Testing six moments of three boson modes

The a are boson annihilation operators. Does any state have these means?
  (a) ⟨a₁†a₁⟩ = 1.36, ⟨a₁†a₁a₂²⟩ = −0.3, ⟨a₁†a₁a₂a₃⟩ = 0.3, ⟨a₁†a₂†a₁a₂⟩ = 0.18, ⟨a₁†a₃†a₁a₂⟩ = 0.86, ⟨a₁†a₃†a₁a₃⟩ = 0.62
  (b) ⟨a₁†a₁⟩ = 0.42, ⟨a₁†a₁a₂²⟩ = 0.2, ⟨a₁†a₁a₂a₃⟩ = 0.3, ⟨a₁†a₂†a₁a₂⟩ = 0.2, ⟨a₁†a₃†a₁a₂⟩ = 0, ⟨a₁†a₃†a₁a₃⟩ = 0.12
  (c) ⟨a₁†a₁⟩ = 0.32, ⟨a₁†a₁a₂²⟩ = 0.2, ⟨a₁†a₁a₂a₃⟩ = 0.2, ⟨a₁†a₂†a₁a₂⟩ = 0.22, ⟨a₁†a₃†a₁a₂⟩ = −0.3, ⟨a₁†a₃†a₁a₃⟩ = 0.4
  (d) ⟨a₁†a₁⟩ = 0.86, ⟨a₁†a₁a₂²⟩ = 0.1, ⟨a₁†a₁a₂a₃⟩ = −0.3, ⟨a₁†a₂†a₁a₂⟩ = 0.06, ⟨a₁†a₃†a₁a₂⟩ = 0.16, ⟨a₁†a₃†a₁a₃⟩ = 0.66

(a) For A = x₁·a₂†a₁ + x₂·a₁a₂ + x₃·a₃†a₁ with real x, every state has ⟨A†A⟩ = xᵀMx ≥ 0. Here Mᵢⱼ is the real part of ⟨Oᵢ†Oⱼ⟩, for the operators O in A. The given means are real, so the adjoint of each operator has the same mean:
  M₁₁ = ⟨a₁†a₁⟩ + ⟨a₁†a₂†a₁a₂⟩; M₁₂ = ⟨a₁†a₁a₂²⟩; M₁₃ = ⟨a₁†a₃†a₁a₂⟩
  M₂₂ = ⟨a₁†a₂†a₁a₂⟩; M₂₃ = ⟨a₁†a₁a₂a₃⟩
  M₃₃ = ⟨a₁†a₁⟩ + ⟨a₁†a₃†a₁a₃⟩
With the given numbers, M = [[1.54, −0.3, 0.86], [−0.3, 0.18, 0.3], [0.86, 0.3, 1.98]]. No principal 2 × 2 minor is negative. Completing squares,
  50xᵀMx = (−5x₁ + 3x₂ + 5x₃)² + (4/13)(13x₁ + 17x₃)² − (194/13)x₃².

The squared forms are independent, so a negative coefficient makes xᵀMx negative for some x, and no state has these means. For example, A = 3a₁a₂ + a₂†a₁ − a₃†a₁ demands 2⟨a₁†a₁⟩ − 6⟨a₁†a₁a₂a₃⟩ − 2⟨a₁†a₃†a₁a₂⟩ + 6⟨a₁†a₁a₂²⟩ + 10⟨a₁†a₂†a₁a₂⟩ + ⟨a₁†a₃†a₁a₃⟩ ≥ 0, but 2·1.36 − 6·0.3 − 2·0.86 + 6·(−0.3) + 10·0.18 + 0.62 = −0.18.

(b) With the given numbers, M = [[0.62, 0.2, 0], [0.2, 0.2, 0.3], [0, 0.3, 0.54]]. Completing squares,
  50xᵀMx = (1/3)(5x₂ + 9x₃)² + (5/3)(6x₁ + x₂)² − 29x₁².

No state has these means: A = −2a₁a₂ + a₂†a₁ + a₃†a₁ demands 2⟨a₁†a₁⟩ − 4⟨a₁†a₁a₂a₃⟩ + 2⟨a₁†a₃†a₁a₂⟩ − 4⟨a₁†a₁a₂²⟩ + 5⟨a₁†a₂†a₁a₂⟩ + ⟨a₁†a₃†a₁a₃⟩ ≥ 0, but 2·0.42 − 4·0.3 − 4·0.2 + 5·0.2 + 0.12 = −0.04.

(c) With the given numbers, M = [[0.54, 0.2, −0.3], [0.2, 0.22, 0.2], [−0.3, 0.2, 0.72]]. Completing squares,
  50xᵀMx = (1/11)(10x₁ + 11x₂ + 10x₃)² + (1/2167)(197x₁ − 265x₃)² − (1083/197)x₃².

No state has these means: A = −2a₁a₂ + a₂†a₁ + a₃†a₁ demands 2⟨a₁†a₁⟩ − 4⟨a₁†a₁a₂a₃⟩ + 2⟨a₁†a₃†a₁a₂⟩ − 4⟨a₁†a₁a₂²⟩ + 5⟨a₁†a₂†a₁a₂⟩ + ⟨a₁†a₃†a₁a₃⟩ ≥ 0, but 2·0.32 − 4·0.2 + 2·(−0.3) − 4·0.2 + 5·0.22 + 0.4 = −0.06.

(d) With the given numbers, M = [[0.92, 0.1, 0.16], [0.1, 0.06, −0.3], [0.16, −0.3, 1.52]]. Completing squares,
  50xᵀMx = (1/3)(5x₁ + 3x₂ − 15x₃)² + (33x₁ + x₃)² − (3154/3)x₁².

No state has these means: A = −4a₁a₂ + a₂†a₁ − a₃†a₁ demands 2⟨a₁†a₁⟩ + 8⟨a₁†a₁a₂a₃⟩ − 2⟨a₁†a₃†a₁a₂⟩ − 8⟨a₁†a₁a₂²⟩ + 17⟨a₁†a₂†a₁a₂⟩ + ⟨a₁†a₃†a₁a₃⟩ ≥ 0, but 2·0.86 + 8·(−0.3) − 2·0.16 − 8·0.1 + 17·0.06 + 0.66 = −0.12.